The zero-point energy of springs on an infinite chain of linked triangles

Each site has a position x and a momentum p = −i∂/∂x. H is the sum of h over all shifts of the site numbers by multiples of 3. Enclose the ground-state energy per cell, e₀, for
  (a) 2h = p₁² + p₂² + p₃² + x₁² + x₂² + x₃² + 3(x₁ − x₂)² + 3(x₁ − x₃)² + 3(x₂ − x₃)² + 3(x₃ − x₄)²
  (b) 2h = p₁² + p₂² + p₃² + 2x₁² + x₂² + 2x₃² + 3(x₁ − x₂)² + 4(x₁ − x₃)² + 4(x₂ − x₃)² + 3(x₃ − x₄)²
  (c) 2h = p₁² + p₂² + p₃² + x₁² + x₂² + x₃² + 4(x₁ − x₂)² + 4(x₁ − x₃)² + 4(x₂ − x₃)² + 4(x₃ − x₄)²

Bounds are rounded outwards (lower ones down, upper ones up), and the rounded matrix W has its diagonal lowered where the proof needs it. Percentages come from the rounded numbers as printed.

(a) The potential is xᵀKx/2, with K = {K₁₁ = 10, K₁₂ = −3, K₁₃ = −3, K₂₂ = 7, K₂₃ = −3, K₃₃ = 10, K₃₄ = −3}, symmetric and periodic, with traces taken per cell. Dropping the springs gives e₀ ≥ 3/2 = 1.5, and a product of Gaussians gives e₀ ≤ ½Σ√Kᵢᵢ = √7/2 + √10 ≤ 4.4852. The exact answer is ½ tr √K, so let W be a rounded, symmetric √K. With A = ∇ + Wx and R = K − W², 2H = A†·A + ΣWᵢᵢ + xᵀRx. If R is diagonally dominant then R ⪰ 0, and ½ tr W is a lower bound. The energy of the state exp(−xᵀWx/2) exceeds that by ¼ tr(RW⁻¹), which is at most (tr R)/(4w) if W ⪰ w > 0.

Keeping only the diagonal and the bonds, take W = {W₁₁ = 2.7, W₁₂ = −0.6, W₁₃ = −0.6, W₂₂ = 2.2, W₂₃ = −0.6, W₃₃ = 2.7, W₃₄ = −0.5}.
Then R = {R₁₁ = 1.74, R₁₂ = −0.42, R₁₃ = −0.12, R₁₄ = −0.3, R₂₂ = 1.44, R₂₃ = −0.42, R₂₄ = −0.3, R₃₃ = 1.74, R₃₄ = −0.3, R₃₅ = −0.3, R₃₆ = −0.3}, whose diagonal dominates by 0, 0, 0. So e₀ ≥ 3.8. Gershgorin's discs give w = 1, and e₀ ≤ 3.8 + 4.92/(4·1) = 5.03, which does not improve on the earlier upper bound.

Take W = {W₁₁ = 2.85, W₁₂ = −0.6, W₁₃ = −0.6, W₁₄ = −0.05, W₂₂ = 2.25, W₂₃ = −0.6, W₂₄ = −0.05, W₃₃ = 2.85, W₃₄ = −0.55, W₃₅ = −0.05, W₃₆ = −0.05}.
Then R = {R₁₁ = 0.8475, R₁₂ = −0.33, R₁₃ = 0.005, R₁₄ = −0.075, R₁₅ = −0.06, R₁₆ = −0.06, R₁₇ = −0.0025, R₂₂ = 1.2125, R₂₃ = −0.33, R₂₄ = −0.105, R₂₅ = −0.06, R₂₆ = −0.06, R₂₇ = −0.0025, R₃₃ = 0.8475, R₃₄ = 0.015, R₃₅ = −0.105, R₃₆ = −0.075, R₃₇ = −0.0575, R₃₈ = −0.0025, R₃₉ = −0.0025}, whose diagonal dominates by 0.0575, 0.0975, 0.0575. So e₀ ≥ 3.975. Gershgorin's discs give w = 0.95, and e₀ ≤ 3.975 + 2.9075/(4·0.95) = 1441/304 ≤ 4.7402, which does not improve on the earlier upper bound.

Hence 3.975 ≤ e₀ ≤ 4.4852, a gap of 17% of the upper bound on what the springs add (4.4852 − 1.5 = 2.9852). Numerically (uncertified) e₀ ≈ 4.2456, so the lower bound has 53% of the slack.

(b) Now K = {K₁₁ = 12, K₁₂ = −3, K₁₃ = −4, K₂₂ = 8, K₂₃ = −4, K₃₃ = 13, K₃₄ = −3}. Without springs, e₀ ≥ 1/2 + √2 ≥ 1.9142, and a product of Gaussians gives e₀ ≤ ½Σ√Kᵢᵢ = √2 + √3 + √13/2 ≤ 4.9491.

Keeping only the diagonal and the bonds, take W = {W₁₁ = 3, W₁₂ = −0.6, W₁₃ = −0.7, W₂₂ = 2.3, W₂₃ = −0.7, W₃₃ = 3.1, W₃₄ = −0.5}.
Then R = {R₁₁ = 1.9, R₁₂ = −0.31, R₁₃ = −0.15, R₁₄ = −0.35, R₂₂ = 1.86, R₂₃ = −0.64, R₂₄ = −0.35, R₃₃ = 2.16, R₃₄ = 0.05, R₃₅ = −0.3, R₃₆ = −0.35}, whose diagonal dominates by 0.34, 0.26, 0.32. So e₀ ≥ 4.2. Gershgorin's discs give w = 1, and e₀ ≤ 4.2 + 5.92/(4·1) = 5.68, which does not improve on the earlier upper bound.

Take W = {W₁₁ = 3.15, W₁₂ = −0.6, W₁₃ = −0.65, W₁₄ = −0.05, W₂₂ = 2.55, W₂₃ = −0.75, W₂₄ = −0.05, W₃₃ = 3.3, W₃₄ = −0.45, W₃₅ = −0.05, W₃₆ = −0.05}.
Then R = {R₁₁ = 1.085, R₁₂ = −0.0925, R₁₃ = −0.3025, R₁₄ = −0.0075, R₁₅ = −0.0625, R₁₆ = −0.065, R₁₇ = −0.0025, R₂₂ = 0.57, R₂₃ = −0.0275, R₂₄ = −0.0825, R₂₅ = −0.0675, R₂₆ = −0.07, R₂₇ = −0.0025, R₃₃ = 0.915, R₃₄ = −0.23, R₃₅ = −0.015, R₃₇ = −0.0475, R₃₈ = −0.0025, R₃₉ = −0.0025}, whose diagonal dominates by 0.18, 0.08, 0.15. So e₀ ≥ 4.5. Gershgorin's discs give w = 1.1, and e₀ ≤ 4.5 + 2.57/(4·1.1) = 2237/440 ≤ 5.0841, which does not improve on the earlier upper bound.

Hence 4.5 ≤ e₀ ≤ 4.9491, a gap of 15% of the upper bound on what the springs add (4.9491 − 1.9142 = 3.0349). Numerically e₀ ≈ 4.7092, so the upper bound has 53% of the slack.

(c) Now K = {K₁₁ = 13, K₁₂ = −4, K₁₃ = −4, K₂₂ = 9, K₂₃ = −4, K₃₃ = 13, K₃₄ = −4}. Without springs, e₀ ≥ 3/2 = 1.5, and a product of Gaussians gives e₀ ≤ ½Σ√Kᵢᵢ = 3/2 + √13 ≤ 5.1056.

Keeping only the diagonal and the bonds, take W = {W₁₁ = 3, W₁₂ = −0.7, W₁₃ = −0.7, W₂₂ = 2.4, W₂₃ = −0.7, W₃₃ = 3, W₃₄ = −0.6}.
Then R = {R₁₁ = 2.66, R₁₂ = −0.71, R₁₃ = −0.29, R₁₄ = −0.42, R₂₂ = 2.26, R₂₃ = −0.71, R₂₄ = −0.42, R₃₃ = 2.66, R₃₄ = −0.4, R₃₅ = −0.42, R₃₆ = −0.42}, whose diagonal dominates by 0, 0, 0. So e₀ ≥ 4.2. Gershgorin's discs give w = 1, and e₀ ≤ 4.2 + 7.58/(4·1) = 6.095, which does not improve on the earlier upper bound.

Take W = {W₁₁ = 3.28, W₁₂ = −0.74, W₁₃ = −0.68, W₁₄ = −0.08, W₁₅ = −0.02, W₁₆ = −0.02, W₂₂ = 2.68, W₂₃ = −0.74, W₂₄ = −0.1, W₂₅ = −0.04, W₂₆ = −0.02, W₃₃ = 3.28, W₃₄ = −0.62, W₃₅ = −0.1, W₃₆ = −0.08, W₃₇ = −0.02}.
Then R = {R₁₁ = 0.8232, R₁₂ = −0.1696, R₁₃ = −0.1932, R₁₄ = −0.0116, R₁₅ = −0.0524, R₁₆ = −0.0072, R₁₇ = −0.0344, R₁₈ = −0.0044, R₁₉ = −0.0036, R₁,₁₀ = −0.0004, R₂₂ = 0.6984, R₂₃ = −0.1696, R₂₄ = 0.0328, R₂₅ = 0.0368, R₂₆ = −0.0524, R₂₇ = −0.0392, R₂₈ = −0.0056, R₂₉ = −0.0044, R₂,₁₀ = −0.0004, R₃₃ = 0.8232, R₃₄ = −0.1928, R₃₅ = 0.0328, R₃₆ = −0.0116, R₃₇ = 0.022, R₃₈ = −0.0392, R₃₉ = −0.0344, R₃,₁₀ = −0.0032, R₃,₁₁ = −0.0004, R₃,₁₂ = −0.0004}, whose diagonal dominates by 0.0096, 0.016, 0.0096. So e₀ ≥ 4.62. Gershgorin's discs give w = 0.88, and e₀ ≤ 4.62 + 2.3448/(4·0.88) ≤ 5.2862, which does not improve on the earlier upper bound.

Hence 4.62 ≤ e₀ ≤ 5.1056, a gap of 13% of the upper bound on what the springs add (5.1056 − 1.5 = 3.6056). Numerically e₀ ≈ 4.8078, so the upper bound has 61% of the slack.